Cutting a 10-site piece of the triangular lattice into fragments: lower bounds in the Hubbard model

The sites, with one orbital each, lie on a triangular grid:

   1
 2   3   4
   5       6   7
     8   9  10

The 14 nearest-neighbour bonds are 1–2–3–4, 6–7, 8–9–10, 1–3, 2–5, 3–5, 4–6, 5–8, 6–9, 6–10 and 7–10. The Hamiltonian is H = −t Σ hᵢⱼ + Σ εᵢnᵢ + U Σ nᵢ↑nᵢ↓, where hᵢⱼ = Σσ (c†ᵢσ cⱼσ + h.c.) hops along a bond. Here t = 1 and U = 2, so energies are in units of t. The site energy εᵢ is 2 on sites 2 and 10, and 0 elsewhere.

We bound E₀, the lowest energy of this finite lattice model with 10 electrons, using interacting pieces of at most six sites.

Bounds are rounded outwards (lower ones down, upper ones up), unless marked “about”. Gaps and percentages come from the printed numbers.

From above, the best determinant found gives −6.599 and a Lanczos vector of spin 0 over 63,504 determinants gives E₀ ≤ −7.053, with a hopping energy of −13.4. For a lower bound, put xᵢ = nᵢ − 1 and qᵢ = xᵢ²/2. Since Σxᵢ = 0, the on-site terms equal 2Σqᵢ + 2x₂ + 2x₁₀ + 4, and any multiple μΣxᵢ can be subtracted. If H is cut into pieces, E₀ is at least the sum of their lowest eigenvalues, each taken over all electron numbers N and spins S (Anderson's bound).

Start with the stars (a site and its neighbours). A piece that lies inside a larger one is dropped. Each term is shared equally among those of the six pieces that contain it. Here μ = 0.6, which leaves a constant of 4. Like pieces share a row.

piece | how many | N, S | energy ≥
−(h₁₂ + h₁₃) − 0.5(h₂₃ + h₂₅ + h₃₄ + h₃₅) + 2q₁ + q₂ + (2/3)(q₃ + q₄ + q₅) − 0.6x₁ + 0.7x₂ − 0.2(x₃ + x₄ + x₅) | 2 | 5, 1/2 | −3.376
−0.5(h₂₃ + h₂₅ + h₃₅ + h₅₈) + q₂ + (2/3)(q₃ + q₅ + q₈) + 0.7x₂ − 0.2(x₃ + x₅ + x₈) | 2 | 4, 0 | −2.076
−0.5(h₃₄ + h₄₆) + (2/3)(q₃ + q₄ + q₆) − 0.2(x₃ + x₄ + x₆) | 2 | 4, 0 | −1.079

So E₀ ≥ 4 − 2×3.376 − 2×2.076 − 2×1.079 = −9.062. The pieces' ground states disagree: ⟨h₂₃⟩ is 0.66 in {1, 2, 3, 4, 5} but 1.40 in {2, 3, 5, 8} (the symmetry-averaged trial state has 0.92), and ⟨q₅⟩ is 0.072 in {1, 2, 3, 4, 5} but 0.262 in {5, 8, 9} (the trial state has 0.207). Moving a little of a term to the piece where it contributes the higher energy raises the sum.

The next table tunes the shares, then adds a free-electron piece that spans the whole graph (its minimum is −Σ|one-electron levels|), and then lets overlapping pieces trade terms Sᵢ·Sⱼ, xᵢxⱼ and longer hops that cancel in the sum. Each entry has its own tuned μ.

pieces | how many | sites in each | equal | tuned | free piece | trades | gap/hopping energy | seconds
bonds | 14 | 2 | −19.911 | −19.443 | −9.310 | −9.310 | 17% | 0.7
stars | 6 | 3–5 | −9.019 | −7.784 | −7.624 | −7.538 | 3.6% | 1.4
connected triples | 20 | 3 | −12.191 | −10.004 | −8.484 | −8.150 | 8.2% | 2.0
connected sets of four | 26 | 4 | −11.461 | −8.465 | −7.926 | −7.629 | 4.3% | 5.1
bonds with all their neighbours | 6 | 5–6 | −8.386 | −7.457 | −7.446 | −7.230 | 1.3% | 12

For the bonds with all their neighbours, the three steps remove 70%, 1% and 16% of the equal shares' gap. Without the free piece, the tuned bonds do worse than simply dropping U, which gives about −12.23.

Here is a whole certificate on the bonds with all their neighbours, with the shares from the column “tuned” rounded. Here μ = 0.67, which leaves a constant of 4. Copies are images under the symmetry (1↔7, 2↔10, 3↔6, 5↔9). A piece's slack is its mean in the symmetry-averaged trial state less its bound.

piece | copies | N, S | energy ≥ | slack
−0.59h₁₂ − 0.5(h₁₃ + h₂₃ + h₃₄) − 0.45h₂₅ − 0.37h₃₅ − 0.21h₄₆ + 1.11q₁ + 1.09q₂ + 1.02q₃ + 0.86q₄ + 0.21q₅ + 0.01q₆ − 0.33x₁ + 0.86x₂ − 0.29x₃ − 0.345x₄ − 0.03x₅ − 0.08x₆ | 2 | 6, 0 | −2.598 | 0.055
−0.41h₁₂ − 0.5h₁₃ − 0.46h₂₃ − 0.45h₂₅ − 0.29h₃₄ − 0.49h₃₅ − 0.22h₅₈ + 0.89q₁ + 0.87q₂ + 0.94q₃ + 0.14q₄ + 0.93q₅ + 0.15q₈ − 0.34(x₁ + x₅) + 0.48x₂ − 0.25x₃ + 0.01x₄ − 0.14x₈ | 2 | 6, 0 | −2.158 | 0.054
−0.04h₂₃ − 0.1h₂₅ − 0.14h₃₅ − 0.45h₅₈ − 0.33h₈₉ + 0.04q₂ + 0.03q₃ + 0.65q₅ + 0.85q₈ + 0.21q₉ − 0.01x₂ − 0.05x₃ − 0.21x₅ − 0.195x₈ − 0.09x₉ | 2 | 5, 1/2 | −0.976 | 0.096

So E₀ ≥ 4 − 2×2.598 − 2×2.158 − 2×0.976 = −7.464. The slacks of all copies add up to 0.410, which is this certificate's gap up to rounding, and 47% of that lies in the piece on {2, 3, 5, 8, 9} and its image. The best entry in the table of all the cuts gives −7.230 ≤ E₀ ≤ −7.053.